Quantum free energy of scalar vibrations on a two-dimensional net with coordination 3 and 4 at T = 1/4

The infinite net has sites A, B and C in each cell (r₁,r₂). The bonds are A–B, A–B(1,0), A–C, A–C(0,−1), B–C and their translates, where a bare letter means cell 0. Each site has one displacement u, with mass 1 on A and 2 on B, C. Bonds have energy ½κ(u − u′)², with κ = 1 on every bond. With ħ and Boltzmann's constant 1, bound W, the excess of the quantum over the classical free energy per mode.

Bounds are rounded outwards (lower ones down, upper ones up), and the gaps between them come from the printed numbers. The factor by which the site weights grow is rounded up to a multiple of 1/2.

W is the mean of g = T ln(sinh y/y), y = 2√x, over the eigenvalues x = ω² of D, the matrix of force constants with each row divided by the mass of its site. As a sum of T ln(1 + x/ν²) over Matsubara frequencies ν, g(x) has derivatives of alternating sign. The absolute entries of D map the site weights (3, 1, 1) to (16, 5, 5), at most 11/2 times as much, so x ≤ 11/2.

Site A has four springs to mass 2, so Dᵢᵢ = 4 and (D²)ᵢᵢ = 4² + 4×1/2 = 18.
Each of the two sites B and C has one spring to mass 2 and two springs to mass 1, so Dᵢᵢ = 3/2 and (D²)ᵢᵢ = (3/2)² + 1/4 + 2×1/2 = 7/2.

For k = 0, 1, …, the moments mₖ = ⟨xᵏ⟩ begin 1, 7/3, 25/3, 209/6, 155, 4249/6, 78593/24, 365701/24. The means of (11/2 − x)xᵏ begin 19/6, 9/2, 11, 439/12, 433/3, 14885/24.

A Gauss, Radau or Lobatto rule replaces the spectrum by a few weighted nodes with the same moments up to order K, fixing none, one or both ends of x's range as nodes. The others are the roots of a polynomial that is orthogonal under the weight which vanishes at those ends. The rule integrates a Hermite interpolant of g, whose remainder has one sign, so rules with a node at 0 give lower bounds and the others upper bounds.
K = 1: Lobatto gives (19/33) g(0) + (14/33) g(11/2), so W ≥ 0.260.
   Gauss gives g(7/3), so W ≤ 0.311.
K = 2: Radau gives (26/75) g(0) + (49/75) g(25/7), so W ≥ 0.2868.
   Radau gives (361/465) g(27/19) + (104/465) g(11/2) ≈ 0.1579 + 0.1371, so W ≤ 0.2950.
K = 3: Lobatto gives (175/726) g(0) + (729/1210) g(22/9) + (284/1815) g(11/2) ≈ 0 + 0.19457 + 0.09591, so W ≥ 0.2904.
   Gauss, from the roots of 52x² − 277x + 213, gives 0.59533 g(0.93202) + 0.40467 g(4.3949) ≈ 0.08312 + 0.20902, so W ≤ 0.2922.
K = 4: Radau, from the roots of 426x² − 2570x + 2819, gives 0.1321 g(0) + 0.52432 g(1.4412) + 0.34360 g(4.5917) ≈ 0 + 0.10797 + 0.18357, so W ≥ 0.29154.
   Radau, from the roots of 1050x² − 4777x + 3141, gives 0.5312 g(0.7972) + 0.38250 g(3.7523) + 0.08629 g(11/2) ≈ 0.06431 + 0.17464 + 0.05289, so W ≤ 0.29184.
K = 5: Lobatto, from the roots of 6282x² − 35580x + 35903, gives 0.1149 g(0) + 0.513505 g(1.31386) + 0.334964 g(4.34994) + 0.036652 g(11/2) ≈ 0 + 0.0974939 + 0.1716430 + 0.0224646, so W ≥ 0.291601.
   Gauss, from the roots of 2234x³ − 15710x² + 26676x − 9145, gives 0.313810 g(0.458596) + 0.3671675 g(1.916819) + 0.3190223 g(4.656814) ≈ 0.0226691 + 0.0966949 + 0.1722953, so W ≤ 0.291660.
K = 6: Radau, from the roots of 36580x³ − 287578x² + 619830x − 350507, gives 0.07565 g(0) + 0.374716 g(0.894438) + 0.2398174 g(2.290860) + 0.309813 g(4.67632) ≈ 0 + 0.0503958 + 0.0733847 + 0.1678594, so W ≥ 0.291639.
   Radau, from the roots of 272218x³ − 1839520x² + 2910321x − 890642, gives 0.27890 g(0.40218) + 0.38929 g(1.7768) + 0.320671 g(4.57855) + 0.0111395 g(11/2) ≈ 0.017784 + 0.096095 + 0.170944 + 0.006828, so W ≤ 0.291651.

Gaps are relative to the last row's midpoint, W ≈ 0.292.
K | W ≥ | W ≤ | gap/W
6 | 0.291639 | 0.291651 | 0.0041%
7 | 0.2916450 | 0.2916476 | 0.00089%
8 | 0.29164617 | 0.29164679 | 0.00021%
9 | 0.29164625 | 0.29164637 | 4.1×10⁻⁵%
These rules and 20 exact moments took 0.06 s. The Wigner–Kirkwood series begins 7/18 − 5/27 + 1672/8505 − 248/945 ≈ 0.1379, with growing terms from the second on. At K = 8, knowing only x ≤ 11 gives W ≤ 0.29164715, and having no ceiling W ≤ 0.29164753, which multiply the gap by 1.6 and 2.2.

Doubling the mass of every A changes the moments to 1, 5/3, 11/3, 107/12, 137/6, …, and K = 9 then gives 0.22544300 ≤ W′ ≤ 0.22544303. The reduced isotopic partition-function ratio r per A has ln r = 3(W − W′)/T, so 0.7944386 ≤ ln r ≤ 0.7944405, where Bigeleisen and Mayer's first-order formula gives 1.33.